Moment hierarchy for the spin-3/2 Heisenberg model on the orthorhombic lattice, J = (0.8, 0.6, 1)

Spins 3/2 sit on the infinite orthorhombic lattice (a simple cubic lattice with one coupling for each axis). Its 3D cell has one site (A), and A(1,0,0) is A shifted by (1,0,0) cells. Each cell's three bonds form three symmetry classes:
class 1, J₁ = 0.8: A–A(1,0,0) (making chains)
class 2, J₂ = 0.6: A–A(0,1,0) (making chains)
class 3, J₃ = 1: A–A(0,0,1) (making chains)
H = Σ J Sᵢ·Sⱼ counts each bond once, with ħ = 1. Bound the ground-state energy per site, e.

Bounds and proved ranges are rounded outwards (lower ends down, upper ends up), and a tiny safety margin can shift even round values. Gaps and percentages come from the printed numbers.

Let c₁, c₂, c₃ be the means of ⟨S·S⟩ over each class. Then e = 0.8 c₁ + 0.6 c₂ + c₃. Squares give a first bound. Their four-spin terms cancel by S×S = iS, and an unbonded pair is given its extreme S·S.
Let S be A's spin, and L₁ the sum over A(1,0,0), A(−1,0,0), L₂ the sum over A(0,1,0), A(0,−1,0) and L₃ the sum over A(0,0,1), A(0,0,−1). For U = −7.95 S − 1.18 L₁ − 0.88 L₂ − 1.5 L₃ + iS×(0.79 L₁ + 0.58 L₂ + L₃) and V = 11.92 + S·(0.79 L₁ + 0.58 L₂ + L₃),
  0 ≤ U†·U + V² = 379.095775 + 47.6681 S·L₁ + 35.684 S·L₂ + 59.59 S·L₃ + 3.732775 L₁² + 5.5133 L₁·L₂ + 9.465 L₁·L₃ + 2.0359 L₂² + 6.99 L₂·L₃ + 6L₃².
On average S·L₁ = 2c₁, S·L₂ = 2c₂, S·L₃ = 2c₃, L₁² ≤ 12, L₁·L₂ ≤ 9, L₁·L₃ ≤ 9, L₂² ≤ 12, L₂·L₃ ≤ 9 and L₃² ≤ 12, so 95.3362 c₁ + 71.368 c₂ + 119.18 c₃ ≥ −718.034575.
Multiplying by 0.008391 gives e ≥ −6.02503 + R, with the remainder R = 0.00004 c₁ + 0.00116 c₂ − 0.00004 c₃ (rounded away from zero). Since c₁ ≥ −15/4, c₂ ≥ −15/4 and c₃ ≤ 9/4, R ≥ −0.00459. So e ≥ −6.0297.

Any state bounds e from above. These repeat a unit along the given cell vectors, perhaps with commuting or disjoint gates on top, so that interval arithmetic can evaluate them on the infinite lattice.
optimized unit | repeated by | e ≤
two unentangled spins | (1,1,0) (1,0,1) (0,1,1) | −5.4 + 10⁻⁶
two spins with 6 commuting gates exp(−iθSᶻSᶻ), one a bond, in local axes | (1,1,0) (1,0,1) (0,1,1) | −5.7221
two 8-site clusters | (2,−1,−1) (1,2,1) (0,2,−2) | −5.5738
one 8-site cluster joined by four 2-site gates | (2,0,0) (0,2,0) (0,0,2) | −5.6643

The matrix ⟨P†Q⟩ over any list of operators is positive semidefinite in every state. A ground state averaged over symmetries keeps its energy, so entries can be equated under translations and 8 point operations, and many vanish or coincide by spin symmetries and time reversal. Optimizing over the remaining entries, or moments, is a semidefinite program, whose dual certificate is verified in interval arithmetic. The list is centred on A, with 1 included, and reach is the sum of an operator's sites' distances from the centre, in bonds. For example, with A, A(1,0,0), A(0,1,0) as sites 0 to 2, the matrix's real part, summed over components, includes
P \ Q | S₀ | S₁ | S₂ | iS₀×S₁ | iS₀×S₂
S₀ | 15/4 | c₁ | c₂ | −c₁ | −c₂
S₁ | c₁ | 15/4 | ⟨S₁·S₂⟩ | c₁ | 0
S₂ | c₂ | ⟨S₁·S₂⟩ | 15/4 | 0 | c₂
iS₀×S₁ | −c₁ | c₁ | 0 | 225/16 − c₁ − ⟨(S₀·S₁)²⟩ | (15/4)⟨S₁·S₂⟩ − Re⟨(S₀·S₁)(S₀·S₂)⟩
iS₀×S₂ | −c₂ | 0 | c₂ | (15/4)⟨S₁·S₂⟩ − Re⟨(S₀·S₁)(S₀·S₂)⟩ | 225/16 − c₂ − ⟨(S₀·S₂)²⟩

rung | operators added (how many) | moments | e ≥ | relative gap to −5.7221 | uncertified c₁, c₂, c₃ | seconds
1 | Sᵢ to reach 1 (7) | 9 | −9.0001 | 57% | −3.75, −3.75, −3.75 | <0.1
2 | Sᵢ to reach 3 (63) | 83 | −9.0001 | 57% | −3.75, −3.75, −3.75 | <0.1
3 | Sᵢ·Sⱼ on bonds to reach 5 (114) | 338 | −9.0001 | 57% | −3.75, −3.75, −3.75 | 0.2
4 | Sᵢ×Sⱼ on bonds to reach 3 (36) | 467 | −5.9057 | 3.2% | −2.45, −2.37, −2.52 | 0.5
5 | rank-2 SᵢSⱼ on bonds to reach 3 (36) | 467 | −5.9056 | 3.2% | −2.45, −2.37, −2.52 | 0.5
6 | products of spins two steps apart to reach 2 (99) | 1136 | −5.8333 | 1.9% | −2.42, −2.33, −2.50 | 1
7 | three-spin products to reach 2 (60) | 1316 | −5.8316 | 1.9% | −2.42, −2.33, −2.50 | 2
8 | Sᵢ to reach 5 (231); Sᵢ·Sⱼ on bonds to reach 7 (264); Sᵢ×Sⱼ on bonds to reach 5 (114); rank-2 SᵢSⱼ on bonds to reach 5 (114) | 4140 | −5.8013 | 1.4% | −2.40, −2.32, −2.49 | 42
Rank 2 is the symmetric traceless part of the tensor product, and pairs two steps apart get all three products. Three-spin products live on connected triples, as Sᵢ(Sⱼ·Sₖ) and Sᵢ·(Sⱼ×Sₖ). The levels of a two-arm star require 2c₁ ≥ −6, but rungs 1, 2 and 3 have −7.50, −7.50 and −7.50. Rung 4 has −4.90.

Starting from rung 7's −5.8316, each group of operators is either dropped or extended by one shell, and the extensions' gains were used to choose rung 8:
operators | e ≥ if dropped | next reach (how many) | moments | e ≥ if extended
Sᵢ | −5.9905 | 4 (129) | 1886 | −5.8117
Sᵢ·Sⱼ on bonds | −5.8528 | 7 (264) | 1979 | −5.8314
Sᵢ×Sⱼ on bonds | −5.9010 | 5 (114) | 2066 | −5.8130
rank-2 SᵢSⱼ on bonds | −5.8316 | 5 (114) | 2066 | −5.8316
products of spins two steps apart | −5.8737 | not run | – | –
three-spin products | −5.8333 | 3 (180) | 2387 | −5.8306
Dropping Sᵢ costs most, 0.1589 or 145% of that rung's gap. Of the extensions that were run, that of Sᵢ gains most, 0.0199 or 18% of that rung's gap. Adding Sᵢ×Sⱼ on bonds gained 3.0944 at first, but only 0.0694 of that is lost by dropping them now.

Rung 8 raises the −6.0297 worked out above to −5.8013, with a separate certificate that isn't printed. So −5.8013 ≤ e ≤ −5.7221, which is 0.3221 to 0.4013 below the unentangled state's −5.4. Quantum Monte Carlo on 1000 sites at temperature 1/20 gives an uncertified −5.7736 ± 0.0013, 35% of the way from the lower bound to the upper. Minimizing and maximizing a mean under rung 7 and e ≤ −5.7221 bounds it too.
symmetry-averaged mean | rung 8, uncertified | best trial state | proved range
c₁ | −2.404 | −2.372 | −2.622 to −2.114
c₂ | −2.318 | −2.303 | −2.565 to −1.978
c₃ | −2.487 | −2.443 | −2.676 to −2.236
S·S on A–A(1,1,0) (2 steps) | 2.115 | not run | 1.836 to 2.240
S·S on A–A(1,0,1) (2 steps) | 2.148 | not run | 1.937 to 2.244
S·S on A–A(1,1,1) (3 steps) | −2.105 | not run | −2.339 to −1.778
S·S on A–A(2,1,0) (3 steps) | −2.084 | not run | not run
S·S on A–A(2,1,1) (4 steps) | 2.077 | not run | not run

At other values of J₁, rung 7 and a state with commuting gates, its repeating unit and angles chosen afresh for each row, give these bounds, beside the rung's uncertified means:
J₁ | e ≥ | e ≤ | relative gap | c₁ | c₂ | c₃ | S·S on A–A(1,1,0)
0.2 | −4.4534 | −4.3549 | 2.3% | −2.11 | −2.38 | −2.60 | 2.03
0.4 | −4.8926 | −4.7961 | 2.0% | −2.26 | −2.37 | −2.57 | 2.10
0.6 | −5.3544 | −5.2530 | 1.9% | −2.35 | −2.35 | −2.53 | 2.13
1 | −6.3201 | −6.2008 | 1.9% | −2.47 | −2.31 | −2.47 | 2.13
1.2 | −6.8176 | −6.6872 | 1.9% | −2.51 | −2.29 | −2.44 | 2.13
1.6 | −7.8329 | −7.6773 | 2.0% | −2.57 | −2.25 | −2.38 | 2.11